Casimir bounds for V₁₂ as a polyhedron of 2 triangles, 4 quadrilaterals, 2 pentagons and 1 hexagon

Sites 1, 7, 8, 11 are V⁴⁺ (s = 1/2); sites 2…6, 9, 10, 12 are V³⁺ (s = 1). H = Σ J Sᵢ·Sⱼ over 19 bonds (model values, cm⁻¹):
J = 60 on 1–2, 1–3, 10–11, 11–12
J = 40 on 2–7, 6–7, 8–9, 8–12
J = 30 on 2–3, 3–6, 5–6, 5–9, 9–10, 10–12
J = 20 on 1–11, 3–4, 4–5, 4–10, 7–8
Bound E₀, the lowest of its 104,976 energies, by splitting H into solvable pieces.

Bounds are rounded outwards (lower ones down, upper ones up). Gaps, the slack and its shares come from the printed numbers.

If H is a sum of pieces, E₀ is at least the sum of their lowest eigenvalues. S(A) sums the spins on the sites A, so S(A)² = Σ s(s+1) + 2Σ Sᵢ·Sⱼ. Two such spins of sizes a and b, coupled to c (written a ⊗ b → c), have S(A)·S(B) = [c(c+1) − a(a+1) − b(b+1)]/2. Images are under (1 11)(2 12)(3 10)(6 9)(7 8).

Minimizing each bond, E₀ ≥ −4×60×(1/2)×(1 + 1) − 2×20×(1/2)×(1/2 + 1) − 6×30×1×(1 + 1) − 4×40×(1/2)×(1 + 1) − 3×20×1×(1 + 1) = −910. That would need S₃·S(1,2,4,6) = −1 − 3×2 = −7, below its minimum −4.5.

A star is a site with some of its neighbours. A linear program shares the couplings among stars:
  20 S₃·S(1,2,4,6) ≥ −20×1×(7/2 + 1) = −90; likewise S₁₀·S(4,9,11,12)
  10 S₂·S(1,3,7) ≥ −10×1×(2 + 1) = −30; likewise S₁₂·S(8,10,11)
  20 S₅·S(4,6,9) ≥ −20×1×(3 + 1) = −80
  10 S₆·S(3,5,7) ≥ −10×1×(5/2 + 1) = −35; likewise S₉·S(5,8,10)
  10 S₇·S(2,6,8) ≥ −10×(1/2)×(5/2 + 1) = −17.5; likewise S₈·S(7,9,12)
  40 S₁·S(2,3) ≥ −40×(1/2)×(2 + 1) = −60; likewise S₁₁·S(10,12)
  10 S₁·S(2,11) ≥ −10×(1/2)×(3/2 + 1) = −12.5; likewise S₁₁·S(1,12)
  20 S₇·S(2,6) ≥ −20×(1/2)×(2 + 1) = −30; likewise S₈·S(9,12)
Pairs in several pieces get their full J: 40 + 2×10 = 60 on 1–2; 40 + 20 = 60 on 1–3; 2×10 = 20 on 1–11, 7–8; 20 + 10 = 30 on 2–3, 3–6, 5–6; 20 + 2×10 = 40 on 2–7, 6–7 (and pairs equivalent by symmetry). So E₀ ≥ −2×90 − 2×30 − 80 − 2×35 − 2×17.5 − 2×60 − 2×12.5 − 2×30 = −630. No weights do better: ⟨Sᵢ·Sⱼ⟩ = −1 on 1–2, 3–6, 4–5, 6–7, 8–9, 9–10, 11–12; −0.5 on 1–3, 2–7, 8–12, 10–11; −0.25 on 1–11, 7–8; −1.5 on 2–3, 3–4, 4–10, 5–6, 5–9, 10–12 obeys all such inequalities at this energy. But it makes S(1,2,3)² = 4.75 + 2×(−1 − 0.5 − 1.5) = −1.25, below its minimum 0.75.

Adding triangles:
  10 S₁·S(2,3,11) ≥ −10×(1/2)×(5/2 + 1) = −17.5; likewise S₁₁·S(1,10,12)
  20 S₄·S(3,5,10) ≥ −20×1×(3 + 1) = −80
  30 S₆·S(3,5,7) ≥ −30×1×(5/2 + 1) = −105; likewise S₉·S(5,8,10)
  10 S₇·S(2,6,8) ≥ −10×(1/2)×(5/2 + 1) = −17.5; likewise S₈·S(7,9,12)
  20 S₁·S(2,3) ≥ −20×(1/2)×(2 + 1) = −30; likewise S₁₁·S(10,12)
  15 S(1,2,3)² ≥ 15×(1/2)×(3/2) = 11.25; likewise S(10,11,12)²
  30 S₂·S₇ ≥ −30×(1/2)×(1 + 1) = −30; likewise S₈·S₁₂
Pairs in several pieces get their full J: 30 + 20 + 10 = 60 on 1–2, 1–3; 2×10 = 20 on 1–11, 7–8; 30 + 10 = 40 on 2–7, 6–7 (and pairs equivalent by symmetry). Subtract the squares' s(s+1) terms, 30×0.75 + 60×2 = 142.5. So E₀ ≥ −2×17.5 − 80 − 2×105 − 2×17.5 − 2×30 + 2×11.25 − 2×30 − 142.5 = −600. Bicliques such as S(2,6)·S(3,7) gain nothing.

Any state's mean energy bounds E₀ from above. A collinear state with 3, 5, 7, 8, 10, 11 down frustrates 1–2, 7–8, 10–11 and gives −8×30 − 7×20 − 5 + 5 + 2×30 = −320. In a coupled state Sᵢ acts as gᵢS(A) (projection theorem), with g = 1 at first. Joining A to B adds the energy K times the product S(A)·S(B), where K = Σ J gᵢgⱼ over the bonds between them:
  Align S(3,5) to 2: g = 1/2.
  S₁₁ with S₁₂, 1/2 ⊗ 1 → 1/2: product (0.75 − 0.75 − 2)/2 = −1, K = 60, energy −60; g scales by (0.75 − 1)/0.75 = −1/3 and 4/3.
  S₉ with S(11,12), 1 ⊗ 1/2 → 3/2: product (3.75 − 2 − 0.75)/2 = 0.5, K = 0, energy 0; g scales by (2 + 0.5)/3.75 = 2/3 and 1/3.
  S₈ with S(9,11,12), 1/2 ⊗ 3/2 → 1: product (2 − 0.75 − 3.75)/2 = −1.25, K = 40×(2/3) + 40×(4/9) = 400/9, energy −500/9; g scales by (0.75 − 1.25)/2 = −1/4 and 5/4.
  S₄ with S(8,9,11,12), 1 ⊗ 1 → 2: product (6 − 2 − 2)/2 = 1, K = 0, energy 0; g scales by 1/2 and 1/2.
  S₁ with S₂, 1/2 ⊗ 1 → 1/2: product (0.75 − 0.75 − 2)/2 = −1, K = 60, energy −60; g scales by (0.75 − 1)/0.75 = −1/3 and 4/3.
  S(4,8,9,11,12) with S₁₀, 2 ⊗ 1 → 1: product (2 − 6 − 2)/2 = −3, K = 20×(1/2) + 30×(5/12) + 60×(−5/72) + 30×(5/18) = 80/3, energy −80; g scales by (6 − 3)/2 = 3/2 and −1/2.
  S(1,2) with S₆, 1/2 ⊗ 1 → 3/2: product (3.75 − 0.75 − 2)/2 = 0.5, K = 0, energy 0; g scales by (0.75 + 0.5)/3.75 = 1/3 and 2/3.
  S(1,2,6) with S₇, 3/2 ⊗ 1/2 → 1: product (2 − 3.75 − 0.75)/2 = −1.25, K = 40×(4/9) + 40×(2/3) = 400/9, energy −500/9; g scales by (3.75 − 1.25)/2 = 5/4 and −1/4.
  S(1,2,6,7) with S(4,8…12), 1 ⊗ 1 → 2: product (6 − 2 − 2)/2 = 1, K = 20×(−5/36)×(−5/48) + 20×(−1/4)×(−3/16) = 265/216, energy 265/216; g scales by 1/2 and 1/2.
  S(1,2,4,6…12) with S(3,5), 2 ⊗ 2 → 0: product (0 − 6 − 6)/2 = −6, K = 60×(−5/72)×(1/2) + 30×(5/18)×(1/2) + 2×20×(3/8)×(1/2) + 2×30×(5/12)×(1/2) + 30×(5/16)×(1/2) = 1285/48, energy −160.625.
So E₀ ≤ −2×60 − 2×500/9 − 80 + 265/216 − 160.625 < −470.50, with S = 0.

method | certified E₀ | relative gap to −495.24
19 bonds | ≥ −910.00 | 84%
+ 62 stars | ≥ −630.00 | 27%
+ 2 triangles | ≥ −600.00 | 21%
+ 4 bicliques | ≥ −600.00 | 21%
+ mixtures of S(A)², S(B)², S(A)·S(B) on pairs, ≤ 6 connected sites, stars or bicliques (0.3 s) | ≥ −544.93 | 10%
SDP, ⟨O†O⟩ ≥ 0 for O linear in the spins (36 moments, <0.1 s) | ≥ −749.04 | 51%
SDP, O quadratic (1037 moments, 0.8 s) | ≥ −502.83 | 1.5%
collinear | ≤ −320.00 | 35%
coupled | ≤ −470.50 | 5.0%
matrix-product state (70 multiplets kept, S = 0, 0.6 s) | ≤ −495.24 | 0

Uncertified ⟨Sᵢ·Sⱼ⟩, averaged over images, in the matrix-product state (coupled state in brackets): −0.956 (−1.000) on 1–2, 0.011 (0.208) on 1–3, −0.077 (0.014) on 1–11, −0.612 (−0.833) on 2–3, −0.724 (−0.556) on 2–7, −1.262 (−1.313) on 3–4, −1.438 (−1.250) on 3–6, −1.271 (−1.125) on 4–5, −1.250 (−1.094) on 5–6, −0.613 (−0.833) on 6–7, 0.028 (0.047) on 7–8. The last split's slack, −495.24 + 600 = 104.76, divides among its pieces by how far their means in that state (from unrounded correlations) exceed their minima:
piece | mean | minimum | share with images
15 S(1,2,3)² | 24.5 | 11.25 | 25%
20 S₁·S(2,3) | −19 | −30 | 21%
30 S₂·S₇ | −21.7 | −30 | 16%
10 S₁·S(2,3,11) | −10.2 | −17.5 | 14%
30 S₆·S(3,5,7) | −99.0 | −105 | 11%
10 S₇·S(2,6,8) | −13.1 | −17.5 | 8%
20 S₄·S(3,5,10) | −75.9 | −80 | 4%
Rounding makes the shares total 99%.